Ground-state conditions that use the Hamiltonian: 6 electrons in 7 orbitals of the molecule C=[Si]=C with its C1–Si and Si–C3 bonds stretched to 3.30 Å

The molecule C₂H₄Si (SMILES C=[Si]=C, with its heavy atoms numbered from the left), with its C1–Si and Si–C3 bonds stretched from 1.75 to 3.30 Å. Bond lengths in Å: C3–H6, C3–H7 1.08. We keep 6 electrons in 7 localized RHF/6-31G* orbitals, and freeze the other 24. Filled in the mean field: 1 = σ(C3–H6), 2 = σ(C3–H7), 3 = sp(C3). Empty: 4 = p(Si), 5 = p(C3), 6 = σ*(C3–H6), 7 = σ*(C3–H7).

H = Σ h_pq E_pq + ½ Σ (pq|rs)(E_pq E_rs − δ_qr E_ps), where E_pq = a_p†a_q + b_p†b_q, and a and b annihilate up and down electrons. Our bounds are for this finite model, defined by these rounded integrals, with h_pq = h_qp, (pq|rs) = (qp|rs) = (rs|pq) and all others zero. Repulsion integrals under 15 were replaced by their mean field. All energies are in millihartree.
h11 = −3074, h22 = −3073, h33 = −2723, h44 = −929, h55 = −2778, h66 = −2167, h77 = −2164, h12 = −163, h13 = −99, h16 = −363, h17 = −34, h23 = −98, h26 = −34, h27 = −363, h34 = 272, h36 = −6, h37 = −6, h45 = 16, h46 = 17, h47 = 19, h57 = −2, h67 = 17
(11|11) = 710, (11|22) = 409, (11|33) = 428, (11|44) = 158, (11|55) = 494, (11|66) = 643, (11|77) = 413, (22|22) = 710, (22|33) = 427, (22|44) = 157, (22|55) = 495, (22|66) = 413, (22|77) = 643, (33|33) = 622, (33|44) = 214, (33|55) = 526, (33|66) = 438, (33|77) = 438, (44|44) = 367, (44|55) = 181, (44|66) = 160, (44|77) = 159, (55|55) = 603, (55|66) = 484, (55|77) = 484, (66|66) = 636, (66|77) = 415, (77|77) = 636
(12|12) = 16, (13|13) = 22, (15|15) = 41, (16|16) = 155, (17|17) = 21, (23|23) = 22, (25|25) = 41, (26|26) = 21, (27|27) = 155, (34|34) = 18, (35|35) = 64, (36|36) = 31, (37|37) = 31, (56|56) = 28, (57|57) = 28, (67|67) = 21
(11|12) = 18, (11|23) = −18, (11|26) = 34, (11|27) = 95, (11|34) = −50, (11|36) = 41, (11|37) = −37, (22|12) = 18, (22|13) = −18, (22|16) = 96, (22|17) = 34, (22|34) = −50, (22|36) = −37, (22|37) = 41, (33|13) = 27, (33|16) = 102, (33|17) = −24, (33|23) = 27, (33|26) = −24, (33|27) = 102, (33|34) = −71, (33|67) = −43, (44|16) = 17, (44|27) = 17, (44|34) = 22, (55|12) = 16, (55|13) = 20, (55|16) = 115, (55|23) = 20, (55|27) = 115, (55|34) = −64, (66|26) = 24, (66|27) = 98, (66|34) = −52, (66|36) = 30, (66|37) = −23, (77|16) = 98, (77|17) = 24, (77|34) = −52, (77|36) = −23, (77|37) = 30
(12|17) = 15, (12|26) = 15, (13|16) = 17, (13|17) = −15, (13|36) = 18, (13|37) = −16, (15|25) = 20, (15|35) = 27, (15|56) = 30, (16|27) = 39, (16|34) = −18, (17|67) = 17, (23|26) = −15, (23|27) = 17, (23|36) = −16, (23|37) = 18, (25|35) = 27, (25|57) = 30, (26|67) = 17, (27|34) = −18, (35|56) = 19, (35|57) = 19, (36|37) = −23

We want to raise a lower bound on the energy E of the lowest singlet by using that it is an eigenstate, and not just any state. The variational 2-RDM (two-electron reduced density matrix) lower bound, or bootstrap, is a semidefinite program. Its unknowns are the one- and two-body moments (expectation values), and it minimizes ⟨H⟩ under conditions that the true state meets. The moments that it finds, the minimizer, need not be those of any state. They can be taken real, and averaged over spin rotations. They obey the sum rules ⟨N⟩ = 6, ⟨E_pq N⟩ = 6⟨E_pq⟩ and ⟨S²⟩ = 0, with ⟨b_p†a_q S₊⟩ = 0 since S₊ = Σ a_p†b_p annihilates a singlet. The usual conditions are ⟨O†O⟩ ≥ 0 for every O that removes two electrons (the P condition), adds two (Q) or moves one (G), and each splits into a singlet and a triplet block by the spin of O. We first tried the removal, attachment and spin-flip conditions below on top of P, Q and G, with thresholds just under the exact ones, but together they closed under 1% of the gap. So, to give them more to do, we start with Q alone. At each step we try further conditions, going on to larger ones, up to a limit, if none gains much. We shortlist them by their results, and from that list keep the cheapest that gains at least nine tenths as much as the best.

For orbital 1, say, α1 = a1†a1, β1 = b1†b1, α1′ = 1 − α1, n1 = E11, m1 = 2 − n1, S1 is its spin, and z1, s1 and d1 project on zero, single and double occupation. A configuration lists the number of electrons in each orbital. The upper bound comes from a trial state, here the lowest singlet eigenvector, at −10809.690. Its main configurations, with their weights rounded down, are 2220000 94.8%, 2200200 2.9%, 0220020 0.70%, 2020002 0.70%, 1120011 0.08%, 2020200 0.06%. Numbers are computed in floating point unless they are called proved. Proved bounds are rounded outwards. Unproved energies and gains can be off by 1 in their last digit, as we round them so that they add up. Working uses the printed numbers, an expectation value given without working uses the unrounded moments, and a 0 may be a small number rounded.

If O takes the state into sectors whose energies are all at least E + Δ, then ⟨O†[H, O]⟩ ≥ Δ⟨O†O⟩. With O a combination of single annihilators (removal) or creators (attachment), this is a matrix condition on the two-body moments, as in the extended Koopmans theorem. For spin flips, O is a combination of the a_p†b_q, and we add the same inequality for O†, which cancels the three-body terms.

We need proved thresholds Δ. The trial state proves E ≤ −10809.690, and P, Q and G prove these bounds on the neighbouring sectors, all rounded outwards.
Removing an electron gives a doublet, at least −10458.259. So removal energies are at least −10458.259 − (−10809.690) ≥ 351.
Adding an electron gives a doublet, at least −10814.799. So attachment energies are at least −10814.799 − (−10809.690) ≥ −6.
Flipping a spin gives a triplet, at least −10834.642. So spin-flip energies are at least −10834.642 − (−10809.690) ≥ −25.

Step 1. Q alone gives −14056.461, which leaves a gap of 3246.771. We show a few of the moments, rounded, in units of 10⁻³. We mostly pick ones that differ a lot from the trial state's, or that a test below depends on.
moment | meaning | trial state | minimizer
d6 | σ*(C3–H6) doubly occupied | 8 | −2630
n4 | electrons in p(Si) | 2 | 1876
n4n5 | electrons in p(Si) times electrons in p(C3) | 0 | 3753
n6n7 | electrons in σ*(C3–H6) times electrons in σ*(C3–H7) | 2 | 12828
S6·S7 | spin correlation of σ*(C3–H6) and σ*(C3–H7) | 0 | −2516
E61 | an electron from σ(C3–H6) to σ*(C3–H6) | 0 | 551
E72 | an electron from σ(C3–H7) to σ*(C3–H7) | 4 | 560
Against the trial state, the minimizer changes the terms of H that move no electrons by −2114.96. Among the others, it saves most on moving an electron from σ(C3–H7) to σ*(C3–H7) (−291.83), then an electron from σ(C3–H6) to σ*(C3–H6) (−286.65), then two electrons from σ(C3–H6) and σ(C3–H7) to σ*(C3–H6) and σ*(C3–H7) (−192.25).
With K = n4 + n5 + n6 + n7 electrons excited, ⟨K(K − 1)⟩/⟨K⟩ would be 1 for double excitations alone. It is 1.05 in the trial state and 1.26 in the minimizer, whose excitations come in larger bunches.

The largest Δ at which each condition holds in the trial state is 368 for removal, 97 for attachment and −1 for spin flips, and in the minimizer −196, 473 and −17. That leaves out the eigenvectors of the right-hand side's matrix with eigenvalues under 0.0001.

At each step we search separately for broken removal, attachment and spin-flip inequalities, and reserve up to two numbered tests for them in this step, and up to one in each later step, even if other kinds of test promise more. To find the other numbered tests, we scan thousands of simple inequalities at the minimizer, and pick a few that it breaks, favouring short ones with a large estimated gain.

(1) This tests the energy of removing an electron from p(Si), with O = b4. We write out the commutator's largest terms, with the moments as plain numbers, and add the others last.
⟨O†[H, O]⟩ = ⟨−90.5 n4n5 − 367 d4 − 79.5 n4n7 − 80 n4n6 − 55.5 n4 + 102.5 m3n4 + 78.5 m2n4 + …⟩ = −90.5(3.7532) − 367(0.8763) − 79.5(−3.1533) − 80(−3.1264) − 55.5(1.8756) + 102.5(0.5324) + 78.5(0.2887) + (−3.71) ≈ −191.04
⟨O†O⟩ = ⟨½ n4⟩ = 0.9378
With Δ = 351, ⟨O†[H, O]⟩ − Δ⟨O†O⟩ = −191.04 − 351(0.9378) ≈ −520.21, which is impossible. The trial state gives 0.68.

(2) This tests a diagonal element of P on σ*(C3–H6), with u = a6b6.
⟨u†u⟩ = ⟨α6β6⟩ = ⟨d6⟩ = −2630, which is impossible. The trial state gives 7.9.

Erdahl's T2 condition is ⟨O†O + OO†⟩ ≥ 0 for any sum O of products of a creator followed by two annihilators. The three-body terms cancel. Three sets in braces give the orbitals for each of O's three factors. We can ask that a few orbitals have a positive reduced density matrix, with only the electron numbers and spins that the other orbitals can complete. Its higher moments are new unknowns, shared with any other condition on those orbitals.
A condition's cost is its number of Lagrange multipliers: one for an equation or inequality, and r(r + 1)/2 for each spin block with r rows, which makes 3724 for P, Q and G. Its least eigenvalue is that of its matrix at the current minimizer, in the moments' units, with a row for each distinct product of operators. Its gain is the rise in the bound when we add it and solve again. A density matrix has a row for each allowed state. Higher moments are chosen to make the least eigenvalue as large as possible, even where kept conditions share them.
To search for good orbitals for a type of condition, we estimate the gains of many choices, solve with up to three of the most promising, and list the best. Other candidates may just take the orbitals of a numbered test. In all we solve with 15 conditions, and list 11.
condition | cost | least eigenvalue | gain
(2) alone | 1 | – | 366.695
(1) alone | 1 | – | 157.020
attachment energies ≥ −6 | 28 | – | 0.000
removal energies ≥ 351 | 28 | – | 237.136
density matrix of {4,6,7} | 105 | −653 | 1812.799
triplet P | 231 | −999 | 1847.970
T2 on {4,6,7}†{6}{4,5,6,7} | 276 | −10227 | 1690.804
singlet P | 406 | −2905 | 2633.465
spin-flip energies ≥ −25 | 1225 | – | 0.029
singlet G | 1225 | −11711 | 3203.567
triplet G | 1225 | −5855 | 2830.956
We keep singlet G, and the gap falls to 43.204.

Step 2.
moment | meaning | trial state | minimizer
n5 | electrons in p(C3) | 65 | 181
m3n5 | holes in sp(C3) times electrons in p(C3) | 123 | 311
S1·S6 | spin correlation of σ(C3–H6) and σ*(C3–H6) | −1 | −14
S4·S5 | spin correlation of p(Si) and p(C3) | 0 | −59
E72² | a pair from σ(C3–H7) to σ*(C3–H7) | −170 | −341
⟨K(K − 1)⟩/⟨K⟩ is 2.17, against 1.05 in the trial state.

(3) This tests the energy of flipping a spin in σ*(C3–H6) and σ*(C3–H7), with O = a6†b6 + a7†b7.
⟨[O†, [H, O]]⟩ = ⟨(1240/3) S2·S7 + (1240/3) S1·S6 − 52 E61E72 − (92/3) E76m3 − 104 E72E16 + 18 E72E43 + 18 E61E43 + …⟩ = (1240/3)(−0.0135) + (1240/3)(−0.0135) − 52(−0.0427) − (92/3)(−0.0565) − 104(0.0151) + 18(0.068) + 18(0.0676) + 3.95 ≈ −2.39
⟨O†O + OO†⟩ = ⟨n6 + n7 − 2 d6 − 2 d7 + (8/3) S6·S7⟩ = −0.0023
With Δ = −25, ⟨[O†, [H, O]]⟩ − Δ⟨O†O + OO†⟩ = −2.39 + 25(−0.0023) ≈ −2.45, which is impossible. The trial state gives 4.9. Mixing in 2.45/7.35 ≈ 33% of the trial state would repair it, so alone it can close at most that much of the gap.

(4) An odd number of electrons in sp(C3), p(Si) and p(C3) leaves a net spin. With Y = m3 − n4 − n5 + 1 and T = S3 + S4 + S5, Y + 2Tz is odd, so its square is at least 1, and averaging over rotations gives 3Y² + 4T² ≥ 3.
⟨Y²⟩ = ⟨1 + 3 m3 − n4 − n5 + 2 z3 + 2 d4 + 2 d5 − 2 m3n4 − 2 m3n5 + 2 n4n5⟩ = 1000 + 3(181) − 47 − 181 + 2(85) + 2(−12) + 2(60) − 2(79) − 2(311) + 2(73) = 947
⟨T²⟩ = ⟨¾ s3 + ¾ s4 + ¾ s5 + 2 S3·S4 + 2 S3·S5 + 2 S4·S5⟩ = ¾(12) + ¾(71) + ¾(62) + 2(−21) + 2(4) + 2(−59) ≈ −43
⟨3Y² + 4T² − 3⟩ = 3(947) + 4(−43) − 3000 = −331, which is impossible. The trial state gives 29.2.

The stability condition is ⟨[O†, [H, O]]⟩ ≥ 0 for every combination O of the E_pq, which keeps N and S and so can't lower the energy.
We solve with 16 conditions, and list 12.
condition | cost | least eigenvalue | gain
(4) alone | 1 | – | 3.700
(3) alone | 1 | – | 0.134
removal energies ≥ 351 | 28 | – | 0.332
attachment energies ≥ −6 | 28 | – | 0.000
(4) for every choice of orbitals | 35 | – | 6.274
density matrix of {1,4,6} | 105 | −2.2 | 9.121
triplet P | 231 | −13 | 12.831
singlet P | 406 | −67 | 22.249
T2 on {2,6,7}†{1,3,6}{1,3,6} | 423 | −24 | 10.203
spin-flip energies ≥ −25 | 1225 | – | 0.407
stability condition | 1225 | – | 0.000
triplet G | 1225 | −66 | 21.811
The last addition has cut the gain of removal energies ≥ 351 from 237.136 to 0.332. We keep singlet P, and the gap falls to 20.955.

Step 3.
moment | meaning | trial state | minimizer
d6 | σ*(C3–H6) doubly occupied | 8 | 20
n5 | electrons in p(C3) | 65 | 102
m2n5 | holes in σ(C3–H7) times electrons in p(C3) | 5 | 54
m2n7 | holes in σ(C3–H7) times electrons in σ*(C3–H7) | 31 | 65
E72² | a pair from σ(C3–H7) to σ*(C3–H7) | −170 | −269
⟨K(K − 1)⟩/⟨K⟩ is 2.55, against 1.05 in the trial state.

(5) This tests the spins and occupations of σ(C3–H7) and σ*(C3–H7) with the P operators u = a2b7 and v = b2a7.
⟨u†u⟩ = ⟨α2β7⟩ = ⟨½ n7 − ¼ m2n7 − ⅓ S2·S7⟩ = ½(24) − ¼(65) − ⅓(−5) ≈ −2.6, which is already impossible
⟨v†v⟩ = ⟨β2α7⟩ = ⟨½ n7 − ¼ m2n7 − ⅓ S2·S7⟩ = ½(24) − ¼(65) − ⅓(−5) ≈ −2.6, which is already impossible
⟨u†v⟩ = ⟨−a2†b7†b2a7⟩ = ⟨⅔ S2·S7⟩ = ⅔(−5) ≈ −3.3
For O = u + v, ⟨O†O⟩ = −2.6 + (−2.6) + 2(−3.3) = −11.8, which is impossible. The trial state gives 1.5.

(6) The spin of σ(C3–H6) can couple to σ*(C3–H6) only while that holds one electron, and S1·S6 is −¾ in a singlet and ¼ in a triplet. So S1·S6 ≥ −¾ s6.
⟨¾ s6 + S1·S6⟩ = ¾(−15) + (−5) = −16.25, which is impossible. The trial state gives 0.5.

We solve with 15 conditions, and list 11.
condition | cost | least eigenvalue | gain
(6) alone | 1 | – | 2.759
density matrix of {1,6} | 15 | −2.9 | 3.373
density matrix of {2,7} | 15 | −2.9 | 3.393
(5) for every choice of orbitals | 21 | – | 4.586
removal energies ≥ 351 | 28 | – | 0.292
attachment energies ≥ −6 | 28 | – | 0.000
T2 on {1,6,7}†{7}{2,6} | 99 | −11 | 5.211
density matrix of {2,6,7} | 105 | −1.1 | 6.503
triplet P | 231 | −7.1 | 5.764
triplet G | 1225 | −14 | 10.217
spin-flip energies ≥ −25 | 1225 | – | 0.000
We keep triplet G, and the gap falls to 10.738.

Step 4. The unit is now 10⁻⁴.
moment | meaning | trial state | minimizer
d7 | σ*(C3–H7) doubly occupied | 79 | 115
m1m3 | holes in σ(C3–H6) times holes in sp(C3) | 20 | 293
m2m3 | holes in σ(C3–H7) times holes in sp(C3) | 20 | 298
E72² | a pair from σ(C3–H7) to σ*(C3–H7) | −1704 | −2062
E63E73 | electrons from sp(C3) to σ*(C3–H6) and from sp(C3) to σ*(C3–H7) | 317 | 984
Against the trial state, the minimizer changes the terms of H that move no electrons by +15.64. Among the others, it saves most on moving a pair from σ(C3–H7) to σ*(C3–H7) (−5.54), then a pair from σ(C3–H6) to σ*(C3–H6) (−5.48), then two electrons from sp(C3) to σ*(C3–H6) and σ*(C3–H7) (−3.07).
⟨K(K − 1)⟩/⟨K⟩ is 2.09, against 1.05 in the trial state.

(7) This tests the amplitude for moving two electrons from sp(C3) to σ*(C3–H6) and σ*(C3–H7) with the T2 operators u = b6†a3a6, v = b7†a3a7 and w = b3†a6a7, writing (u,v) for ⟨u†v + vu†⟩.
(u,u) = ⟨α3α6β6′ + α3′α6′β6⟩ = ⟨½ n6 − d6 + ⅔ S3·S6⟩ = ½(239) − 116 + ⅔(0) = 3.5
(v,v) = ⟨α3α7β7′ + α3′α7′β7⟩ = ⟨½ n7 − d7 + ⅔ S3·S7⟩ = ½(238) − 115 + ⅔(0) = 4
(w,w) = ⟨β3′α6α7 + β3α6′α7′⟩ = ⟨1 − ½ m3 − ½ n6 − ½ n7 + ¼ m3n6 + ¼ m3n7 + ¼ n6n7 + ⅓ S3·S6 + ⅓ S3·S7 + ⅓ S6·S7⟩ = 10000 − ½(836) − ½(239) − ½(238) + ¼(244) + ¼(245) + ¼(240) + ⅓(0) + ⅓(0) + ⅓(−3) ≈ 9525
(u,v) = ⟨−a6†b7†b6a7⟩ = ⟨⅔ S6·S7⟩ = ⅔(−3) = −2
(u,w) = ⟨a7†b6†b3a3⟩ = ⟨½ E63E73⟩ = ½(984) = 492
(v,w) = ⟨−a6†b7†b3a3⟩ = ⟨−½ E63E73⟩ = −½(984) = −492
For O = 14u − 14v − w, (O,O) = 196(3.5) + 196(4) + 9525 − 392(−2) − 28(492) + 28(−492) = −15773, which is impossible. The trial state gives 5681. So alone it can close at most 15773/21454 ≈ 74% of the gap.

T1 is like T2, but for products of three annihilators. T2′ extends T2 by letting each of its two squares add its own single annihilators, on any of the same orbitals, to O. Braces limit O to some orbitals.
We solve with 22 conditions, and list 12.
condition | cost | least eigenvalue | gain
(7) alone | 1 | – | 1.030
attachment energies ≥ −6 | 28 | – | 0.000
removal energies ≥ 351 | 28 | – | 0.011
density matrix of {3,6,7} | 105 | −7.6 | 1.740
triplet P | 231 | −31 | 0.894
T2 on {2,3,6,7}†{7}{2,3,6} | 378 | −34 | 1.715
T2 on {3,6,7} | 423 | −63 | 1.717
T2′ on {3,6,7} | 606 | −64 | 1.719
T1 on {1,2,3,6,7} | 875 | −61 | 3.507
T2′ on {3,6,7}†{3,6}{1,3,7} | 981 | −65 | 2.146
T2 on {1,6,7}†{2,3,6}{3,6,7} | 1074 | −49 | 2.120
spin-flip energies ≥ −25 | 1225 | – | 0.000
We keep T1 on {1,2,3,6,7}, and the gap falls to 7.231.

Step 5.
moment | meaning | trial state | minimizer
n4 | electrons in p(Si) | 19 | 109
m3n4 | holes in sp(C3) times electrons in p(Si) | 26 | 336
n4n5 | electrons in p(Si) times electrons in p(C3) | 1 | 191
S3·S4 | spin correlation of sp(C3) and p(Si) | −9 | −75
E72² | a pair from σ(C3–H7) to σ*(C3–H7) | −1704 | −1909
⟨K(K − 1)⟩/⟨K⟩ is 1.78, against 1.05 in the trial state.

(8) This tests the energy of removing an electron from sp(C3) and p(Si), with O = b3 + 15 b4.
⟨O†[H, O]⟩ = ⟨22981.25 m3n4 + 420 − 19882.5 n4n5 − 12865 n4 + 3588 E43 − 17610 n4n6 − 17497.5 n4n7 + …⟩ = 22981.25(0.0336) + 420 − 19882.5(0.0191) − 12865(0.0109) + 3588(0.0378) − 17610(0.0072) − 17497.5(0.007) + 343.98 ≈ 902.52
⟨O†O⟩ = ⟨1 − ½ m3 + (225/2) n4 + 15 E43⟩ = 2.7557
With Δ = 351, ⟨O†[H, O]⟩ − Δ⟨O†O⟩ = 902.52 − 351(2.7557) ≈ −64.73, which is impossible. The trial state gives 121.48. So alone it can close at most 64.73/186.21 ≈ 35% of the gap.

(9) This tests the spins and occupations of sp(C3) and p(Si) with the P operators u = a3b4 and v = b3a4.
⟨u†u⟩ = ⟨α3β4⟩ = ⟨½ n4 − ¼ m3n4 − ⅓ S3·S4⟩ = ½(109) − ¼(336) − ⅓(−75) = −4.5, which is already impossible
⟨v†v⟩ = ⟨β3α4⟩ = ⟨½ n4 − ¼ m3n4 − ⅓ S3·S4⟩ = ½(109) − ¼(336) − ⅓(−75) = −4.5, which is already impossible
⟨u†v⟩ = ⟨−a3†b4†b3a4⟩ = ⟨⅔ S3·S4⟩ = ⅔(−75) = −50
For O = u + v, ⟨O†O⟩ = −4.5 + (−4.5) + 2(−50) = −109, which is impossible. The trial state gives 0.3.

We solve with 12 conditions, and list 10.
condition | cost | least eigenvalue | gain
(9) alone | 1 | – | 0.860
(8) alone | 1 | – | 0.043
(9) for every choice of orbitals | 21 | – | 0.866
attachment energies ≥ −6 | 28 | – | 0.000
removal energies ≥ 351 | 28 | – | 0.185
triplet P | 231 | −61 | 1.156
density matrix of {1,2,3,7} | 902 | −1.2 | 2.362
T2′ on {3,6,7}†{3,6}{1,3,7} | 981 | −26 | 0.683
T2 on {1,2,3,4,6,7}†{2,7}{3,7} | 1074 | −45 | 1.434
spin-flip energies ≥ −25 | 1225 | – | 0.000
The last addition has raised the gain of removal energies ≥ 351 from 0.011 to 0.185. We keep the density matrix of {1,2,3,7}, and the gap falls to 4.869.

How much does the threshold matter? The least removal energy, from the sectors' lowest eigenvalues, is 364.0. We impose the removal condition with several thresholds, valid or not.
Δ | bound at the start | with our other additions
151 | −13897.424 | −10814.559
351 | −13819.325 | −10814.518
372 | −13796.488 | −10814.361
397 | −13767.908 | −10813.817
467 | −13681.472 | −10756.418
From Δ = 467 on, a result lies above the trial state's −10809.690. So a threshold that is only guessed can give a false bound.

Our five additions cost 4633. Leaving out each addition in turn would lose 54.995, 6.277, 3.065, 1.995 and 2.362. For comparison, P, Q and G leave 9.844 alone, or 0.099 with all of T2′.

For the conditions that we kept, the Lagrange multipliers write H as a constant plus terms with nonnegative expectation values (a sum-of-squares certificate, too long to print). Rounding them and the trial state, checking in exact arithmetic and rounding the result outwards proves −10814.560 ≤ E ≤ −10809.690.
Evaluating the certificate in the trial state shows where the remaining gap is, rounded so as to add up: 0.234 in Q, 1.304 in singlet G, 0.609 in singlet P, 0.980 in triplet G, 0.974 in T1 on {1,2,3,6,7} and 0.768 in the density matrix of {1,2,3,7}.